A static Holstein distortion of the spinless t–V model on a chain with four-rings and eight sites per cell at n = 1/2

Spinless fermions move on an infinite one-dimensional lattice with sites A, B, C, D, E, F, G and L in each cell. Each cell's bonds, with the far end's cell offset in brackets, are of four types:
  α: A–C, E–G
  β: A–D, B–C, E–L, F–G
  γ: B–D, F–L
  δ: B–F, D–L, F–B(1), L–D(1)
Coordination numbers are 2 for A, C, E and G, and 4 for B, D, F and L.

  H = Σ_bonds [−t T_ij + V q_i q_j],

with T_ij = c†_i c_j + h.c. and q_i = n_i − ½. Here t = 1 and V = 0.5. There are n = 1/2 fermions per site, or 4 per cell, and e is the ground-state energy per site. A static distortion adds u n_i to H on B and D, and subtracts it on F and L, at an elastic cost Ku² per site, with |u| ≤ 4. For which K does the minimum of Φ = e(u) + Ku² provably lie at u ≠ 0, and where?

Bounds on e, Φ and |u| are rounded outwards (lower ones down, upper ones up), and the limits on K down; a tiny safety margin can shift even round values. Gaps come from the printed numbers.

Lower bounds come from Anderson's argument. In a symmetry-averaged state equivalent terms have equal means, so one cell of H − μ Σ q_i has the same mean as any cluster operator h with the same total coefficient for each type of term. That mean is at least the lowest level of h over all particle numbers, or the sum of these if several clusters share h. The equivalent sites are A ~ C ~ E ~ G and B ~ D ~ F ~ L. At u ≠ 0 only the symmetries that keep the distortion count, so some types split. The coefficients are optimized on the sites A0 B0 C0 D0 F0 L0 (I) and B0 E0 F0 G0 L0 B1 (II), and then on A0 B0 C0 D0 E0 F0 G0 L0 A1 B1 C1 D1 F1, in 3 s a point. Sites are named by position, so B1 is site B of cell 1. Upper bounds are from matrix-product states of bond dimension up to 56. The gap between the two is given relative to the energy 0.7648 that the undistorted trial state gains over uncorrelated sites, filled at random. At u = 0 these have energy 0.

At u = 0, with sites numbered from 1 as listed, the coefficients on six sites round to
  h on I = 0, so it is unused.
  h on II = −2 T_24 − 1.34 T_25 − 2.66 T_34 − 2 T_35 − 4(T_13 + T_36)/2 + q_2 q_4 + 0.38 q_2 q_5 + 1.62 q_3 q_4 + q_3 q_5 + 2(q_1 q_3 + q_3 q_6)/2.
With 0, 1, 2, … fermions the lowest levels are about 0.000, 0.000, 0.000, 0.000, 0.000, 0.000, 0.000 on I; 1.50, −4.83, −6.700, −6.655, −6.700, −4.83, 1.50 on II. The proved minima give e ≥ [−0.0001 − 6.7001]/8 ≥ −0.8376.

At u = 2, the coefficients on six sites, at μ = 0.26, round to
  h on I = −T_13 − 2(T_14 + T_23)/2 − T_24 − 0.83(T_25 + T_46)/2 − 0.04 T_56 + 0.5 q_1 q_3 + (q_1 q_4 + q_2 q_3)/2 + 0.5 q_2 q_4 − 0.09(q_2 q_5 + q_4 q_6)/2 − 0.08 q_5 q_6 + 4.08(q_2 + q_4)/2 + 0.21(q_5 + q_6)/2 − 0.52(q_1 + q_3)/2.
  h on II = −3.17(T_13 + T_36)/2 − T_24 − 0.4 T_25 − 1.6 T_34 − 0.96 T_35 + 2.09(q_1 q_3 + q_3 q_6)/2 + 0.5 q_2 q_4 + 0.2 q_2 q_5 + 0.8 q_3 q_4 + 0.58 q_3 q_5 − 0.6(q_1 + q_6)/2 − 4.54 q_3 − 0.19 q_5 − 0.15 q_2 − 0.37 q_4.
The levels are about −1.43, −3.568, −3.563, −3.565, −3.20, −1.59, 2.34 on I; 3.97, −3.59, −4.901, −4.900, −4.896, −4.10, −1.88 on II. The proved minima give e ≥ [−3.5682 − 4.9013]/8 ≥ −1.0587. A separate certificate, not shown, has less rounded coefficients, and its own minima over all particle numbers give −1.0581.

The table's other lower bounds, including all those on 13 sites, come from separate certificates that are not shown. Unless stated otherwise, what follows uses the better lower bound in each row.
u | lower bound, 6 sites | lower bound, 13 sites | upper bound | gap
0 | −0.8376 | −0.8024 | −0.7648 | 4.9%
0.25 | −0.8634 | −0.8088 | – | –
0.5 | −0.8740 | −0.8203 | −0.7859 | 4.5%
1 | −0.9157 | −0.8646 | −0.8383 | 3.4%
1.5 | −0.9790 | −0.9322 | −0.9123 | 2.6%
2 | −1.0581 | −1.0161 | −1.0006 | 2.0%
2.5 | −1.1481 | −1.1108 | −1.0984 | 1.6%
3 | −1.2457 | −1.2127 | −1.2026 | 1.3%
4 | −1.4562 | −1.4303 | – | –

The lattice distorts if some trial state has Φ below the lower bound at u = 0:
  u = 0.5: −0.7859 is too high
  u = 1: (−0.8024 + 0.8383)/1² proves it for K < 0.035
  u = 1.5: (−0.8024 + 0.9123)/1.5² proves it for K < 0.048
  u = 2: (−0.8024 + 1.0006)/2² proves it for K < 0.049
  u = 2.5: (−0.8024 + 1.0984)/2.5² proves it for K < 0.047
  u = 3: (−0.8024 + 1.2026)/3² proves it for K < 0.044
So u ≠ 0 for every K < 0.049. The bound from six sites would reach K < 0.041. If the trial energy at u = 0 were exact, the limit would be 0.084.

A symmetry reverses u, and e is concave in u since H is linear in it. So between grid points e lies above the chords of the lower bounds. At K = 0.04 the best trial state has Φ ≤ −1.0984 + 0.04 × 2.5² ≤ −0.8484.
range of u | slope of the chord | Φ is at least | verdict
0 to 0.25 | −0.0256 | −0.8063 | excluded
0.25 to 0.5 | −0.046 | −0.8103 | excluded
0.5 to 1 | −0.0886 | −0.8246 | excluded
1 to 1.5 | −0.1352 | −0.8422 | excluded
1.5 to 2 | −0.1678 | −0.8561 | possible
2 to 2.5 | −0.1894 | −0.8616 | possible
2.5 to 3 | −0.2038 | −0.8609 | possible
3 to 4 | −0.2176 | −0.8527 | possible
Solving for the crossings, and rounding outwards, leaves 1.64 ≤ |u| ≤ 3.16.

At K = 0.027, u = 3 gives Φ ≤ −0.9596, which leaves 2.78 ≤ |u| ≤ 4. At K = 0.08, u = 0.5 gives Φ ≤ −0.7659, which leaves |u| ≤ 1.36. At K = 0.2, u = 0 gives Φ ≤ −0.7648, which leaves |u| ≤ 0.55.